First hole band in a continuum model of twisted bilayer WSe₂ at 2°, with a 40 meV bias

Take a moiré period of 9.5 nm and a mass of 0.43 mₑ, rounded so that a wave p = (h, j), in reciprocal vectors 60° apart, costs 52|p|² = 52(h² + hj + j²) meV. Summing over g = (1, 0), (−1, 1), (0, −1), and with illustrative couplings, one valley's holes see −10 Σ cos(g·r + 90°) + 20 in layer 1 and −10 Σ cos(g·r − 90°) − 20 in layer 2. Tunnelling out of layer 2 multiplies by −6 Σ exp(iq·r), over q = (−1/3, −1/3), (2/3, −1/3), (−1/3, 2/3). Bloch vector k has p = k + G + K in layer 1 and k + G − K in layer 2, with K = (1/3, 1/3). G is any reciprocal vector. With bands E₁(k) ≤ E₂(k) ≤ …, bound the first one's width W and the gap Δ = min E₂ − max E₁, and test whether the band is topological.

Bounds not marked as approximate are rounded outwards (lower ones down, upper ones up), scaled squared distances up and margins down. Percentages and bounds on W and Δ come from the printed numbers.

The potential is at least −46 and the tunnelling at most 18 in norm, so H ≥ 52|p|² − 64. Using that on the waves beyond a cutoff, in the Schur complement, gives a lower matrix to set against Ritz's. At Γ and ±K, combine each wave with its turns by 120°, which takes (1, 0) to (−1, 1), and by 240°, weighted by 1, ωᵐ and ω²ᵐ, with ω = exp(2πi/3). H conserves this rotation index m, and the waves with |p|² ≤ 1/3 give these small matrices:

k | m | layer: diagonal entry | size of coupling | lowest level ≤ | with more waves
Γ | 0 | 1: 52/3 + 20 − 10 cos 90° = 112/3; 2: 52/3 − 20 − 10 cos 90° = −8/3 | 12 | −5.9 | [−6.9, −6.8]
Γ | 1 | 1: 52/3 + 20 − 10 cos 210° ≈ 45.99; 2: 52/3 − 20 − 10 cos 210° ≈ 5.99 | 6 | 5.2 | [2.1, 2.2]
Γ | 2 | 1: 52/3 + 20 − 10 cos 330° ≈ 28.67; 2: 52/3 − 20 − 10 cos 330° ≈ −11.33 | 6 | −12.2 | [−13.9, −13.8]
K | 0 | 1: 52/3 + 20 − 10 cos 90° = 112/3; 2: −20 | 6√3 | −21.8 | [−24.5, −24.4]
K | 1 | 1: 52/3 + 20 − 10 cos 330° ≈ 28.67 | – | 28.7 | [22.0, 22.1]
K | 2 | 1: 52/3 + 20 − 10 cos 210° ≈ 45.99 | – | 46.0 | [22.6, 22.7]
−K | 0 | 1: 20; 2: 52/3 − 20 − 10 cos 90° = −8/3 | 6√3 | −6.7 | [−8.1, −8.0]
−K | 1 | 2: 52/3 − 20 − 10 cos 330° ≈ −11.33 | – | −11.3 | [−13.8, −13.7]
−K | 2 | 2: 52/3 − 20 − 10 cos 210° ≈ 5.99 | – | 6.0 | [2.6, 2.7]

In the whole zone |k| ≤ 1/√3, and one lower matrix serves for all levels below 20 if the omitted waves lie higher:

waves | omitted waves at least | upper − lower for E₁ and E₂ at the corners
24 | 52(√(13/3) − 1/√3)² − 64 ≈ 54 | up to about 1.2
42 | 52(√(19/3) − 1/√3)² − 64 ≈ 132 | up to about 0.070
72 | 52(√(31/3) − 1/√3)² − 64 ≈ 298 | up to about 0.00015

The rotations and a mirror with complex conjugation leave 1/6 of the zone, a triangle with corners Γ = (0, 0), K′ = (2/3, −1/3) and K = (1/3, 1/3) (K′ is equivalent to −K). Cut it into cells, and let μ ≤ E₁ be the lower matrix's least eigenvalue. For any point c, μ − 52|k − c|² is concave in k, so its least value at the corners bounds the whole cell. With rounded entries, four triangles give E₁ ≥ −25.0:

corners | μ there | c | 52 × squared distance to c | least difference
Γ, (1/3, −1/6), (1/6, 1/6) | −13.9, −16.0, −20.7 | (1/6, 1/6) | 4.4, 4.4, 0 | −20.7
(1/6, 1/6), (1/3, −1/6), K | −20.7, −16.0, −24.5 | (0.33, 0.25) | 2.5, 9.0, 0.4 | −25.0
(1/3, −1/6), (1/2, 0), K | −16.0, −20.7, −24.5 | (0.33, 0.25) | 9.0, 2.6, 0.4 | −25.0
(1/3, −1/6), K′, (1/2, 0) | −16.0, −13.8, −20.7 | (1/2, 0) | 4.4, 4.4, 0 | −20.7

From above, freeze each cell's lowest state at its centre. Its energy is convex in k, so the corners prove E₁ ≤ −11.2:

corners | frozen state's energy there
Γ, (1/3, −1/6), (1/6, 1/6) | −11.3, −14.4, −19.0
(1/6, 1/6), (1/3, −1/6), K | −20.5, −12.8, −23.8
(1/3, −1/6), (1/2, 0), K | −12.8, −20.6, −23.8
(1/3, −1/6), K′, (1/2, 0) | −14.4, −11.2, −19.1

E₂ is bounded from below like E₁, after adding to the lower matrix a large multiple of the projector on the centre's lowest state, which has rank one. Conversely, E₁ ≤ −24.45202 at K, E₁ ≥ −13.72058 at K′ and E₂ ≤ −8.01651 at −K, so Δ ≤ 5.70407 and W ≥ 10.73144. The slack is the distance to that, as a share of it. Now bisect the worst cell repeatedly, each half keeping its parent's bound if that is better. Here the corner values and distances aren't rounded.

triangles, at most | min E₁ ≥ | max E₁ ≤ | min E₂ ≥ | W ≤ | slack | time
4 | −24.9 | −11.2 | −10.4 | 13.7 | 28% | 0.2 s
16 | −24.46 | −13.40 | −8.72 | 11.06 | 3.1% | 0.7 s
64 | −24.45260 | −13.72057 | −8.01652 | 10.73203 | 0.0055% | 1.9 s

So 10.73144 ≤ W ≤ 10.73203 and 5.70405 ≤ Δ ≤ 5.70407 meV. The band is isolated, with Δ/W ≥ 0.53, and has m = 2, 0 and 1 at Γ, K and −K. Up to sign, their sum is the Chern number modulo 3, so that is a multiple of 3, perhaps zero.

As the bias (half of which is added to layer 1, and half taken from the last layer) varies from its 40 meV, these are the lowest state's m and the least margin by which it lies below the next:

bias | Γ | K | −K
0 | 2, by 2.3 | 0, by 12 | 0, by 12
5 | 2, by 2.7 | 0, by 17 | 0, by 8.8
15 | 2, by 4.4 | 0, by 25 | 0, by 2.0
40 | 2, by 6.9 | 0, by 43 | 1, by 5.6
80 | 2, by 8.4 | 0, by 45 | 1, by 8.1

So bands 1 and 2 touch at −K between 15 and 40.